Quantum free energy of scalar vibrations on a two-dimensional net with coordination 3, 5 and 6 at T = 1/4

The infinite net has sites A, B and C in each cell (r₁,r₂). The bonds are A–B, A–C, A–C(0,−1), B–B(0,1), B–C(−1,−1), B–C(−1,1), C–C(0,1) and their translates, where a bare letter means cell 0. Each site has one displacement u, with mass 1 on A, B and 4 on C. Bonds have energy ½κ(u − u′)², with κ = 1 on every bond. With ħ and Boltzmann's constant 1, bound W, the excess of the quantum over the classical free energy per mode.

Bounds are rounded outwards (lower ones down, upper ones up), and the gaps between them come from the printed numbers.

W is the mean of g = T ln(sinh y/y), y = 2√x, over the eigenvalues x = ω² of D, the matrix of force constants with each row divided by the mass of its site. As a sum of T ln(1 + x/ν²) over Matsubara frequencies ν, g(x) has derivatives of alternating sign. The absolute entries of D map the site weights (1, 3, 1) to (8, 24, 4), at most 8 times as much, so x ≤ 8.

Site A has two springs to mass 4 and one spring to mass 1, so Dᵢᵢ = 3 and (D²)ᵢᵢ = 3² + 2×1/4 + 1 = 21/2.
Site B has two springs to mass 4 and three springs to mass 1, so Dᵢᵢ = 5 and (D²)ᵢᵢ = 5² + 2×1/4 + 3×1 = 57/2.
Site C has two springs to mass 4 and four springs to mass 1, so Dᵢᵢ = 3/2 and (D²)ᵢᵢ = (3/2)² + 2×1/16 + 4×1/4 = 27/8.

For k = 0, 1, …, the moments mₖ = ⟨xᵏ⟩ begin 1, 19/6, 113/8, 3617/48, 171187/384, 2153987/768, 18771301/1024, 754772329/6144. The means of (8 − x)xᵏ begin 29/6, 269/24, 1807/48, 60301/384, 585005/768, 12613681/3072.

A Gauss, Radau or Lobatto rule replaces the spectrum by a few weighted nodes with the same moments up to order K, fixing none, one or both ends of x's range as nodes. The others are the roots of a polynomial that is orthogonal under the weight which vanishes at those ends. The rule integrates a Hermite interpolant of g, whose remainder has one sign, so rules with a node at 0 give lower bounds and the others upper bounds.
K = 1: Lobatto gives (29/48) g(0) + (19/48) g(8), so W ≥ 0.319.
   Gauss gives g(19/6), so W ≤ 0.399.
K = 2: Radau gives (295/1017) g(0) + (722/1017) g(339/76), so W ≥ 0.370.
   Radau gives 0.8508 g(269/116) + (295/1977) g(8) ≈ 0.263 + 0.121, so W ≤ 0.384.
K = 3: Lobatto gives 0.1870 g(0) + 0.7190 g(1807/538) + 0.09397 g(8) ≈ 0 + 0.30066 + 0.07590, so W ≥ 0.3765.
   Gauss, from the roots of 472x² − 3528x + 4505, gives 0.63567 g(1.6342) + 0.36433 g(5.8403) ≈ 0.14602 + 0.23359, so W ≤ 0.3797.
K = 4: Radau, from the roots of 360400x² − 3200908x + 5701637, gives 0.1151 g(0) + 0.63567 g(2.4659) + 0.24926 g(6.4157) ≈ 0 + 0.20678 + 0.17137, so W ≥ 0.37815.
   Radau, from the roots of 519120x² − 3106252x + 3159973, gives 0.50408 g(1.2995) + 0.43904 g(4.6842) + 0.056884 g(8) ≈ 0.09478 + 0.23818 + 0.04595, so W ≤ 0.37891.

Gaps are relative to the last row's midpoint, W ≈ 0.379, and K = 9 is skipped.
K | W ≥ | W ≤ | gap/W
5 | 0.37840 | 0.37862 | 0.058%
6 | 0.378507 | 0.378567 | 0.016%
7 | 0.378526 | 0.378545 | 0.0050%
8 | 0.3785361 | 0.3785409 | 0.0013%
10 | 0.37853805 | 0.37853850 | 0.00012%
11 | 0.37853818 | 0.37853833 | 4.0×10⁻⁵%
These rules and 20 exact moments took 0.08 s. The Wigner–Kirkwood series begins 19/36 − 113/360 + 3617/8505 − 171187/226800 ≈ −0.1156, with growing terms from the second on. At K = 8, knowing only x ≤ 16 gives W ≤ 0.3785426, and having no ceiling W ≤ 0.3785444, which multiply the gap by 1.4 and 1.7.

Doubling the mass of every C changes the moments to 1, 35/12, 1267/96, 27331/384, 863617/2048, …, and K = 11 then gives 0.34778476 ≤ W′ ≤ 0.34778490. The reduced isotopic partition-function ratio r per C has ln r = 3(W − W′)/T, so 0.3690393 ≤ ln r ≤ 0.3690429, where Bigeleisen and Mayer's first-order formula gives 0.500.